Cutting planes from counting electrons and coupling spins: 6 electrons in 7 orbitals of CAs⁺ at 3.00 Å

CAs⁺, with its nuclei 3.00 Å apart along z. We keep 6 electrons in 7 atom-centred combinations of ROHF/def2-SVP orbitals of the triplet, and freeze the other 32. They are 1 = s(C), 2 = px(As), 3 = pz(C), 4 = py(C), 5 = py(As), 6 = p(As→C), 7 = px(C).

H = Σ h_pq E_pq + ½ Σ (pq|rs)(E_pq E_rs − δ_qr E_ps), where E_pq = a_p†a_q + b_p†b_q, and a and b annihilate up and down electrons. Our bounds are for this finite model, defined by these rounded integrals, with h_pq = h_qp, (pq|rs) = (qp|rs) = (rs|pq) and all others zero. All energies are in millihartree.
h11 = −2808, h22 = −1692, h33 = −2463, h44 = −2462, h55 = −1676, h66 = −1761, h77 = −2475, h13 = −20, h16 = −56, h27 = −7, h36 = −34, h45 = −5
(11|11) = 588, (11|22) = 178, (11|33) = 554, (11|44) = 566, (11|55) = 177, (11|66) = 203, (11|77) = 571, (22|22) = 407, (22|33) = 168, (22|44) = 166, (22|55) = 352, (22|66) = 354, (22|77) = 167, (33|33) = 604, (33|44) = 537, (33|55) = 167, (33|66) = 190, (33|77) = 542, (44|44) = 600, (44|55) = 166, (44|66) = 187, (44|77) = 544, (55|55) = 389, (55|66) = 346, (55|77) = 165, (66|66) = 393, (66|77) = 187, (77|77) = 611
(13|13) = 106, (14|14) = 115, (16|16) = 2, (17|17) = 116, (23|23) = 1, (25|25) = 23, (26|26) = 23, (34|34) = 33, (35|35) = 1, (36|36) = 3, (37|37) = 33, (46|46) = 1, (47|47) = 31, (56|56) = 23, (67|67) = 1
(11|13) = 30, (11|16) = 4, (11|27) = −1, (11|36) = −5, (11|45) = −2, (22|13) = 25, (22|16) = −9, (22|27) = −2, (22|36) = 2, (22|45) = −2, (33|13) = −34, (33|16) = 6, (33|27) = −1, (33|36) = −10, (33|45) = −3, (44|13) = −8, (44|16) = 4, (44|27) = −1, (44|36) = −7, (44|45) = −3, (55|13) = 24, (55|16) = −8, (55|27) = −2, (55|36) = 2, (55|45) = −2, (66|13) = 33, (66|16) = −8, (66|27) = −1, (66|36) = 4, (66|45) = −1, (77|13) = −7, (77|16) = 4, (77|27) = −2, (77|36) = −7, (77|45) = −3
(12|26) = −1, (12|37) = 1, (13|16) = −2, (13|27) = 2, (13|36) = 7, (13|45) = 2, (14|15) = −1, (14|34) = −14, (14|35) = 2, (14|46) = 1, (14|56) = 4, (15|34) = 1, (15|56) = −1, (16|36) = 2, (16|45) = 1, (17|23) = 2, (17|26) = 4, (17|37) = −14, (17|67) = 1, (26|37) = 1, (26|67) = 1, (27|36) = 1, (34|46) = −1, (34|56) = 1, (36|45) = 1, (37|67) = −1, (46|56) = 1

How far can a lower bound on the energy E of the lowest triplet be raised by linear inequalities that can be derived by hand, with no new matrix conditions? The variational 2-RDM (two-electron reduced density matrix) lower bound, or bootstrap, is a semidefinite program. Its unknowns are the one- and two-body moments (expectation values), and it minimizes ⟨H⟩ under conditions that the true state meets. The moments that it finds, the minimizer, need not be those of any state. They can be taken real, and averaged over spin rotations and the changes of orbitals' signs that leave H unchanged. For an open shell, averaging over rotations makes the program smaller but the bound weaker. We start with the sum rules ⟨N⟩ = 6, ⟨E_pq N⟩ = 6⟨E_pq⟩ and ⟨S²⟩ = 2, and with ⟨O†O⟩ ≥ 0 for every O that removes two electrons (the P condition), adds two (Q) or moves one (G). At each step we try several further conditions, and keep the cheapest that gains at least nine tenths as much as the best.

For orbital 1, say, α1 = a1†a1, β1 = b1†b1, α1′ = 1 − α1, n1 = E11, q1 = n1 − 1, S1 is its spin, and z1, s1 and d1 project on zero, single and double occupation. A configuration lists the number of electrons in each orbital. The upper bound comes from a truncated configuration-interaction (CI) trial state, here CI in the configurations 2110101, 2100111, 1110111, 2101011, 0112101, 2000112, 2210100 and 0102111, at −9151.393. Its main configurations, with their weights rounded down, are 2110101 77.3%, 2100111 13.2%, 1110111 6.6%, 0112101 1.7%, 0102111 0.37%, 2210100 0.28%. We build several such states with the help of full CI, which is affordable here, and pick one with a small error. Full CI also guides the search, by showing how much is left to gain. Numbers are computed in floating point unless they are called proved. Proved bounds are rounded outwards. Unproved energies and gains can be off by 1 in their last digit, as we round them so that they add up. Working uses the printed numbers, an expectation value given without working uses the unrounded moments, and a 0 may be a small number rounded.

Step 1. P, Q and G give −9213.859, which leaves a gap of 62.466. We show a few of the moments, rounded, in units of 10⁻³. We mostly pick ones that differ a lot from the trial state's, or that a test below depends on.
moment | meaning | trial state | minimizer
n4 | electrons in py(C) | 44 | 579
s7 | px(C) singly occupied | 996 | 530
z1 | s(C) empty | 21 | 78
q2n6 | excess electrons in px(As) times electrons in p(As→C) | −1 | −190
q5n6 | excess electrons in py(As) times electrons in p(As→C) | −2 | −215
S1·S6 | spin correlation of s(C) and p(As→C) | −46 | −113
E71² | a pair from s(C) to px(C) | 0 | −235
Against the trial state, the minimizer changes the terms of H that move no electrons by +9.87. Among the others, it saves most on moving a pair from s(C) to px(C) (−27.27), then a pair from s(C) to pz(C) (−15.59), then an electron from s(C) to pz(C) (−12.27).

To find the numbered tests, we scan thousands of simple inequalities at the minimizer, and pick a few that it breaks, favouring short ones with a large estimated gain.

(1) X = q2 + q5 + n6, the electrons in px(As), py(As) and p(As→C) less 2, takes integer values, so X² ≥ X.
⟨X⟩ = ⟨q2 + q5 + n6⟩ = −170 + (−195) + 730 = 365
⟨X²⟩ = ⟨2 + n6 − s2 − s5 + 2 d6 + 2 q2q5 + 2 q2n6 + 2 q5n6⟩ = 2000 + 730 − 822 − 798 + 2(16) + 2(−46) + 2(−190) + 2(−215) = 240
⟨½X(X − 1)⟩ = ½(240) − ½(365) = −62.5, which is impossible. The trial state gives 0.

(2) X = β1′ + α6 − α1′ takes integer values, so X(X − 1) ≥ 0.
⟨½X(X − 1)⟩ = ⟨α1′ − α1′β1′ − α1′α6 + β1′α6⟩ = 128 − 78 − 112 + 36 = −26, which is impossible. The trial state gives 2.5.

(3) W = S1·S6 − 2 S1·S4 vanishes unless s(C) has an unpaired electron. If only orbital 6 has one too, W ≥ −¾, and if only 4 has, W ≥ −½. If both have, W is −¼ in the quartet and ¼ ± ½√7 in the doublets. So, rounding down, W ≥ −(9/8) s1.
⟨(9/8) s1 + S1·S6 − 2 S1·S4⟩ = (9/8)(100) + (−113) − 2(43) = −86.5, which is impossible. The trial state gives 28.7. Mixing in 86.5/115.2 ≈ 75% of the trial state would repair it, so alone it can close at most that much of the gap.

A condition's cost is its number of Lagrange multipliers: one for an equation or inequality, and r(r + 1)/2 for each spin block with r rows, which makes 3724 for P, Q and G. Its gain is the rise in the bound when we add it and solve again.
condition | cost | gain
(1) alone | 1 | 9.857
(2) alone | 1 | 0.828
(3) alone | 1 | 2.367
(1), (2) and (3) | 3 | 11.896
(1) for every choice of orbitals | 35 | 9.857
(2) for every choice of orbitals | 42 | 0.828
(3) for every choice of orbitals | 210 | 3.058
We keep (1), (2) and (3), and the gap falls to 50.570.

Step 2.
moment | meaning | trial state | minimizer
n4 | electrons in py(C) | 44 | 568
q5 | excess electrons in py(As) | −2 | −247
z1 | s(C) empty | 21 | 65
S1·S7 | spin correlation of s(C) and px(C) | 6 | 44
E71² | a pair from s(C) to px(C) | 0 | −190

(4) The spin of px(C) can couple to s(C) only while that holds one electron, and S1·S7 is −¾ in a singlet and ¼ in a triplet. So S1·S7 ≤ ¼ s1.
⟨¼ s1 − S1·S7⟩ = ¼(111) − 44 = −16.25, which is impossible. The trial state gives 10.4. So alone it can close at most 16.25/26.65 ≈ 61% of the gap.

(5) W = S1·S6 − 3 S1·S7 vanishes unless s(C) has an unpaired electron. If only orbital 6 has one too, W ≥ −¾, and if only 7 has, W ≥ −¾. If both have, W is −½ in the quartet and ½ ± ½√13 in the doublets. So, rounding down, W ≥ −(11/8) s1.
⟨(11/8) s1 + S1·S6 − 3 S1·S7⟩ = (11/8)(111) + (−69) − 3(44) ≈ −48, which is impossible. The trial state gives 26.5. So alone it can close at most 48/74.5 ≈ 64% of the gap.

(6) X = −q2 − q5, or 2 less the electrons in px(As) and py(As), takes integer values, so X² ≥ X.
⟨X⟩ = ⟨−q2 − q5⟩ = −(−204) − (−247) = 451
⟨X²⟩ = ⟨2 − s2 − s5 + 2 q2q5⟩ = 2000 − 784 − 744 + 2(−66) = 340
⟨½X(X − 1)⟩ = ½(340) − ½(451) = −55.5, which is impossible. The trial state gives 2.9.

A triangle inequality says that the probabilities of an occupation pattern on three spin orbitals and of its opposite have a nonnegative sum.
condition | cost | gain
(4) alone | 1 | 0.989
(5) alone | 1 | 0.701
(6) alone | 1 | 1.111
(6) for every choice of orbitals | 21 | 1.435
(4) for every choice of orbitals | 42 | 0.992
(5) for every choice of orbitals | 210 | 0.877
all triangle inequalities | 728 | 0.000
We keep (6) for every choice of orbitals, and the gap falls to 49.135.

Step 3.
moment | meaning | trial state | minimizer
n4 | electrons in py(C) | 44 | 566
s7 | px(C) singly occupied | 996 | 591
z1 | s(C) empty | 21 | 66
S1·S7 | spin correlation of s(C) and px(C) | 6 | 44
E71² | a pair from s(C) to px(C) | 0 | −191

(7) W = S1·S6 − S1·S7 vanishes unless s(C) has an unpaired electron. If only orbital 6 has one too, W ≥ −¾, and if only 7 has, W ≥ −¼. If both have, W is 0 in the quartet and ±½√3 in the doublets. So, rounding down, W ≥ −⅞ s1.
⟨⅞ s1 + S1·S6 − S1·S7⟩ = ⅞(112) + (−72) − 44 = −18, which is impossible. The trial state gives 5.7. So alone it can close at most 18/23.7 ≈ 76% of the gap.

condition | cost | gain
(7) alone | 1 | 0.284
(4) alone | 1 | 1.032
(4) for every choice of orbitals | 42 | 1.032
(7) for every choice of orbitals | 210 | 0.284
all triangle inequalities | 728 | 0.062
We keep (4) alone, and the gap falls to 48.103.

In one more step we solve with 4 conditions, but the one that we would keep narrows the gap by under 1%. We stop without it.

Erdahl's T1 condition is ⟨O†O + OO†⟩ ≥ 0 for any sum O of products of three annihilators. The three-body terms cancel. T2 is like T1, but for products of a creator followed by two annihilators. T2′ extends T2 by letting each of its two squares add its own single annihilators, on any of the same orbitals, to O.
These three additions cost 25, and close 23% of the gap. Leaving out each addition in turn would lose 12.240, 1.478 and 1.032. For comparison, P, Q and G would leave 52.221 with all of T1 at a cost of 6958, or 34.653 with all of T2′ at a cost of 74781. On top of all of T2′, our inequalities would still gain 9.648, so it doesn't imply them all.

For the member of the multiplet with Sz = S, which S₊ annihilates, instead of the average over rotations, P, Q and G alone would cost 10675 and leave an energy gap of 50.034.

For the conditions that we kept, the Lagrange multipliers write H as a constant plus terms with nonnegative expectation values (a sum-of-squares certificate, too long to print). Rounding them and the trial state, checking in exact arithmetic and rounding the result outwards proves −9199.496 ≤ E ≤ −9151.392.
Evaluating the certificate in the trial state shows where the remaining gap is, rounded so as to add up: 7.807 in P, 7.989 in Q, 29.458 in G, 1.545 in (1), (2) and (3), 0.133 in (6) for every choice of orbitals and 1.171 in (4). Full CI gives −9157.708, so 6.315 of the gap is the trial state's own error.